Bounds from closed walks for the Hubbard model on a chain with four-rings and four sites per cell at n = 1

Spin-½ electrons move on an infinite one-dimensional lattice with sites A, B, C and D in each cell. Each cell's bonds, with the far end's cell offset in brackets, are of three types:
  α: A–B, A–C, B–D, C–D
  β: A–A(1), D–D(1)
  γ: B–C(1)
Coordination numbers are 4 for A and D, and 3 for B and C.

  H = −Σ_bonds t T_ij + Σ_sites U d_i,

with T_ij = Σ_σ (c†_iσ c_jσ + h.c.), n_i = n_i↑ + n_i↓ and d_i = n_i↑ n_i↓. Here t = 1 and U = 10. There is n = 1 electron per site, and e is the ground-state energy per site. What do closed walks prove about e and ⟨d⟩?

Bounds are rounded outwards (lower ones down, upper ones up). Gaps come from the printed bounds, as does the percentage after “at least”, which is rounded down.

The Langer–Mattis bound. The lattice is bipartite, so averaging over particle–hole conjugation makes every ⟨n_iσ⟩ = ½. Then b_iσ = (2n_i,−σ − 1)c_iσ has {b, b†} = 1 and ⟨{c, b†}⟩ = 0, so c and b obey Pauli's principle as two orbitals would. Since d = (c†b + b†c)/4 + n_σ/2, H is quadratic in them apart from U/4 per site, and a level ε of the hopping matrix gives the block [[ε, 1.25], [1.25, 0]] for each spin. Filling the negative levels gives
  e ≥ 2.5 − avg √(ε² + 6.25),
where avg is the mean over that matrix's spectrum. The Fermi sea in a staggered magnetic field ±Δ has ⟨d_i⟩ = ¼ − m_i², m_i being its staggered shift of ⟨n_i↑⟩. With |U|m² ≥ 2Δm − Δ²/|U|,
  e ≤ 2.5 + Δ²/10 − avg √(ε² + Δ²).

At wave number k the levels solve ε⁴ + (4 cos k)ε³ − (3 − 2 cos 2k)ε² − (8 cos k)ε + 2 + 2 cos 2k = 0. Let w count the walks of j steps to each site. Then Σw², averaged over the start, is M_2j = avg ε^2j.
  From A (and likewise D), by j:
    1: 1 on A(−1), B, C, A(1). Σw² = 4.
    2: 4 on A; 2 on B(−1), D, C(1); 1 on A(−2), C(−1), B(1), A(2). Σw² = 32.
    3: 8 on A(−1), B, C, A(1); 5 on D(−1), D(1); 2 on B(−2), C(2); 1 on A(−3), C(−2), B(2), A(3). Σw² = 318.
    4: 32 on A; 26 on D; 21 on B(−1), C(1); 15 on C(−1), B(1); 12 on A(−2), A(2); 8 on D(−2), D(2); 2 on B(−3), C(3); 1 on A(−4), C(−3), B(3), A(4). Σw² = 3460.
    5: 80 on A(−1), A(1); 79 on B, C; 70 on D(−1), D(1); 35 on B(−2), C(2); 22 on C(−2), B(2); 16 on A(−3), A(3); 11 on D(−3), D(3); 2 on B(−4), C(4); 1 on A(−5), C(−4), B(4), A(5). Σw² = 39266.
    6: 318 on A; 298 on D; 229 on B(−1), C(1); 185 on C(−1), B(1); 153 on A(−2), A(2); 138 on D(−2), D(2); 49 on B(−3), C(3); 29 on C(−3), B(3); 20 on A(−4), A(4); 14 on D(−4), D(4); 2 on B(−5), C(5); 1 on 4 sites. Σw² = 455854.
  From B (and likewise C), by j:
    1: 1 on A, D, C(1). Σw² = 3.
    2: 3 on B; 2 on C, A(1), D(1); 1 on A(−1), D(−1). Σw² = 23.
    3: 8 on A, D; 7 on C(1); 4 on B(−1), B(1); 2 on C(−1), A(2), D(2); 1 on A(−2), D(−2). Σw² = 223.
    4: 23 on B; 21 on A(1), D(1); 20 on C; 15 on A(−1), D(−1); 8 on C(2); 4 on B(−2), B(2); 2 on C(−2), A(3), D(3); 1 on A(−3), D(−3). Σw² = 2371.
    5: 79 on A, D; 65 on C(1); 50 on B(−1), B(1); 35 on A(2), D(2); 34 on C(−1); 22 on A(−2), D(−2); 8 on C(3); 4 on B(−3), B(3); 2 on C(−3), A(4), D(4); 1 on A(−4), D(−4). Σw² = 26391.
    6: 229 on A(1), D(1); 223 on B; 208 on C; 185 on A(−1), D(−1); 120 on C(2); 78 on B(−2), B(2); 49 on A(3), D(3); 48 on C(−2); 29 on A(−3), D(−3); 8 on C(4); 4 on B(−4), B(4); 2 on C(−4), A(5), D(5); 1 on A(−5), D(−5). Σw² = 301791.
So M_2 = (2 × 4 + 2 × 3)/4 = 3.5, M_4 = (2 × 32 + 2 × 23)/4 = 27.5, M_6 = (2 × 318 + 2 × 223)/4 = 270.5, M_8 = (2 × 3460 + 2 × 2371)/4 = 2915.5, M_10 = 32828.5 and M_12 = 378822.5.

In x = ε², the square root has negative even derivatives and positive odd ones. So Gauss's quadrature overestimates its mean, and Radau's, with an extra node at x = 0, underestimates it.
  One Gauss node, at M_2: e ≥ 2.5 − √(3.5 + 6.25) ≥ −0.6225.
  One Radau node, at M_4/M_2 = 55/7 with weight M_2²/M_4 = 49/110, and Δ = 4.7: 2.5 + 2.209 − (61/110) × 4.7 − (49/110)√(55/7 + 22.09) gives e ≤ −0.3350.
More nodes are zeros of the orthogonal polynomials P_(j+1) = εP_j − a_j P_(j−1), with a_j = 3.5, 61/14, 1524/427, 71834/23241, ≈2.6878, ≈3.7439. Numbers marked ≈ are rounded from exact fractions, which the later steps use. An equation with ≈ has rounded coefficients, and the nodes solve the exact one. Each sum is of weight × square root, and its bound is certified from unrounded values.
  Gauss, to M_6: 61x² − 697x + 762 = 0 at 1.22448 and 10.20175; 0.74652 × 2.73395 + 0.25348 × 4.05608 ≈ 3.06908, so e ≥ −0.5691.
  Radau, to M_8, Δ = 4.7: 381x² − 5531x + 14012 = 0 at 3.26988 and 11.24718; 0.36619 × 4.70000 + 0.45487 × 5.03586 + 0.17894 × 5.77384 ≈ 5.04493, so e ≤ −0.3359.
  Gauss, to M_10: 5131x³ − 88278x² + 346281x − 172274 = 0 at 0.58051, 4.95738 and 11.66695; 0.55957 × 2.61352 + 0.29262 × 3.34774 + 0.14781 × 4.23284 ≈ 3.06772, so e ≥ −0.5678.
  Radau, to M_12, Δ = 4.7: x³ − 20.949x² + 121.84x − 171.26 ≈ 0 at 2.06901, 6.92297 and 11.95678; 0.29440 × 4.70000 + 0.41313 × 4.91518 + 0.16921 × 5.38637 + 0.12326 × 5.83496 ≈ 5.04493, so e ≤ −0.3359.
Walks of 16, 24 or 32 steps give −0.5677 ≤ e ≤ −0.3359, in <0.1 s. By Radau's rule the lower formula is at most −0.5676.

Anderson's bound instead spreads one cell of H − μN over equivalent terms of an operator h on the sites A0 B0 D0 A1 C1 D1, numbered from 1, and takes its lowest level over all particle numbers. Sites are named by position, so B1 is site B of cell 1. The best weights, at μ = 5, round to
  h = −4(T_12 + T_23 + T_45 + T_56)/4 − 2(T_14 + T_36)/2 − T_25 + 20(d_1 + d_3 + d_4 + d_6)/4 + 20(d_2 + d_5)/2 − 10(n_1 + n_3 + n_4 + n_6)/4 − 10(n_2 + n_5)/2.
With 0, 1, 2, … electrons the lowest levels are about 0.00, −6.64, −12.08, −15.43, −18.42, −20.63, −22.549, −20.63, −18.42, −15.43, −12.08, −6.64, 0.00. The proved minimum gives e ≥ [−22.5486 + 5 × 4]/4 ≥ −0.6372.
Below, U varies, and the best bounds' gap is relative to |upper bound|.
U | Langer–Mattis | cluster | upper bound | gap
2.5 | −1.1039 | −1.3805 | −0.9474 | 17%
5 | −0.8521 | −1.0189 | −0.6082 | 40%
10 | −0.5677 | −0.6372 | −0.3359 | 69%
20 | −0.3268 | −0.3525 | −0.1730 | 89%
40 | −0.1718 | −0.1823 | −0.0872 | 97%
The cluster is better in no row. At large U the two formulas tend to −7/|U| and −3.5/|U|.

At U = 10, a matrix-product state of bond dimension 100 improves the upper bound to −0.3929, so at least 24% of the gap between the two 32-step bounds lies on the upper side. Thus −0.5677 ≤ e ≤ −0.3929. The lower bound comes from walks of 32 steps, by a separate certificate that is not shown. Since e is concave in U with slope ⟨d⟩, the chord to U = 40 gives ⟨d⟩ ≥ (−0.1718 + 0.3929)/30 ≥ 0.007, and that to U = 5 gives ⟨d⟩ ≤ (−0.3929 + 0.8521)/5 ≤ 0.092. Uncertified, the lower formula's slope is 0.040, and the best trial state has 0.034.